Partition function of an Ising spin glass on a random cubic graph

Spins σ = ±1 on sites a to n have H = −ΣJσσ′ over 21 bonds.
J = 1: ac, ak, bg, bj, cl, de, dl, en, fg, fm, im
J = −1: af, bm, cg, dh, ej, hi, hl, ik, jn, kn
Bound ln Z at kT = 1.

Bounds are rounded outwards (lower ones down, upper ones up), and the gaps between them come from the printed numbers.

As a trial state, keep only the tree ac, af, bj, cg, de, dh, en, fm, hl, ik, im, jn, kn. Correlations multiply along it, with t = tanh(1) = 0.7616, so the other bonds' J⟨σσ⟩ are: ak via fmi, t⁴; bg via jnkimfac, −t⁹; bm via jnki, t⁵; cl via afmiknedh, −t¹⁰; dl via h, t²; ej via n, t²; fg via ac, t³; hi via denk, t⁵. Gibbs–Bogoliubov adds (2t² + t³ + t⁴ + 2t⁵ − t⁹ − t¹⁰)/T to 14 ln 2 + 13 ln cosh(1), so ln Z ≥ 17.642. Retuning the tree's correlations gives 18.693, with ik moving most, to −0.99.

If a random tree contains each bond with probability ρ, then H is the mean of tree models with couplings J/ρ, and convexity bounds ln Z from above. With the two trees
af, ak, bm, cl, de, dh, dl, ej, fg, hi, im, jn, kn
ac, af, bg, bj, cg, de, dh, en, fm, hl, ik, jn, kn
equally likely, ln Z ≤ 14 ln 2 + 8 ln cosh(2) + 5 ln cosh(1) ≤ 22.473. Over all 34,103 spanning trees, ρ is the effective resistance: it runs from about 0.56 on hl to 360/509 on de. The unrounded values give 22.212.

Any n sites can hold Σρ ≤ n − 1, and within that limit the best ρ evens out |J|/ρ. The densest part is the whole graph, with Σ|J| = 21 for 13 tree bonds. So ln Z ≤ 14 ln 2 + 13 ln cosh(21/13) ≤ 22.198, whatever the signs.

Splitting Z by the relative signs of some spins merges them into one, which feels the sum of their fields. Each line bounds one branch's ln Z with its own best ρ, after any constant ΣJσσ′/T among the merged spins.
b = f: field −a + 2g + j; 13 ln 2 + ln cosh(2) + 10 ln cosh(8/5) + ln cosh(1) ≤ 20.2378
b = −f: field a + j − 2m; 13 ln 2 + ln cosh(2) + 10 ln cosh(8/5) + ln cosh(1) ≤ 20.2378
b = f = c: field g + j + l; 12 ln 2 + 8 ln cosh(3/2) + 3 ln cosh(1) ≤ 16.4627
b = f = −c: field −2a + 3g + j − l; 12 ln 2 + ln cosh(3) + ln cosh(2) + 8 ln cosh(13/8) + ln cosh(1) ≤ 20.1451
b = −f = c: field 2a − g + j + l − 2m; 12 ln 2 + 2 ln cosh(2) + 8 ln cosh(7/4) + ln cosh(1) ≤ 20.0944
b = −f = −c: field g + j − l − 2m; 12 ln 2 + ln cosh(2) + 8 ln cosh(13/8) + 2 ln cosh(1) ≤ 18.2695
b = f = c = g: field j + l; 1 + 11 ln 2 + 8 ln cosh(3/2) + 2 ln cosh(1) ≤ 16.3358
b = f = c = −g: field j + l; −1 + 11 ln 2 + 8 ln cosh(3/2) + 2 ln cosh(1) ≤ 14.3358
b = f = −c = g: field −2a + j − l; 3 + 11 ln 2 + ln cosh(2) + 8 ln cosh(13/8) + ln cosh(1) ≤ 20.1426
b = f = −c = −g: field −2a + j − l; −3 + 11 ln 2 + ln cosh(2) + 8 ln cosh(13/8) + ln cosh(1) ≤ 14.1426
b = −f = c = g: field 2a + j + l − 2m; −1 + 11 ln 2 + 2 ln cosh(2) + 8 ln cosh(7/4) ≤ 17.9675
b = −f = c = −g: field 2a + j + l − 2m; 1 + 11 ln 2 + 2 ln cosh(2) + 8 ln cosh(7/4) ≤ 19.9675
b = −f = −c = g: field j − l − 2m; 1 + 11 ln 2 + ln cosh(2) + 8 ln cosh(13/8) + ln cosh(1) ≤ 18.1426
b = −f = −c = −g: field j − l − 2m; −1 + 11 ln 2 + ln cosh(2) + 8 ln cosh(13/8) + ln cosh(1) ≤ 16.1426
The table sums Z over these branches and those of further splits, giving each its own retuned tree for the lower bound. The spins are picked greedily for the upper bound, in an untimed search. Gaps are relative to ln Z − 14 ln 2, which by enumeration is 9.626.
spins merged | ln Z ≥ | ln Z ≤ | gap | time
bf | 19.054 | 20.931 | 19% | 0.1 s
bfc | 19.222 | 20.901 | 17% | 0.2 s
bfcg | 19.191 | 20.901 | 18% | 0.4 s
bfcgh | 19.251 | 20.926 | 17% | 0.7 s
bfcghk | 19.312 | 20.187 | 9.1% | 1 s
bfcghke | 19.329 | 19.390 | 0.63% | 1 s
bfcghkei | 19.330 | 19.343 | 0.14% | 2 s

Of two rings of 3 bonds, none is frustrated; of two rings of 4 bonds, bgfm is frustrated. Enumeration gives the levels −17 (×6), −15 (×20), −13 (×50), −11 (×182), … and ln Z = 19.330. Bethe's choice ρ = 1 gives 18.813, which the bounds already show to be too low. At other temperatures, without branching, ln Z is bounded as follows.
T | tree ≥ | exact | reweighted ≤
4 | 10.15 | 10.38 | 10.74
2 | 11.75 | 12.43 | 13.56
1/2 | 35.40 | 35.85 | 42.72
1/4 | 69.38 | 69.79 | 84.70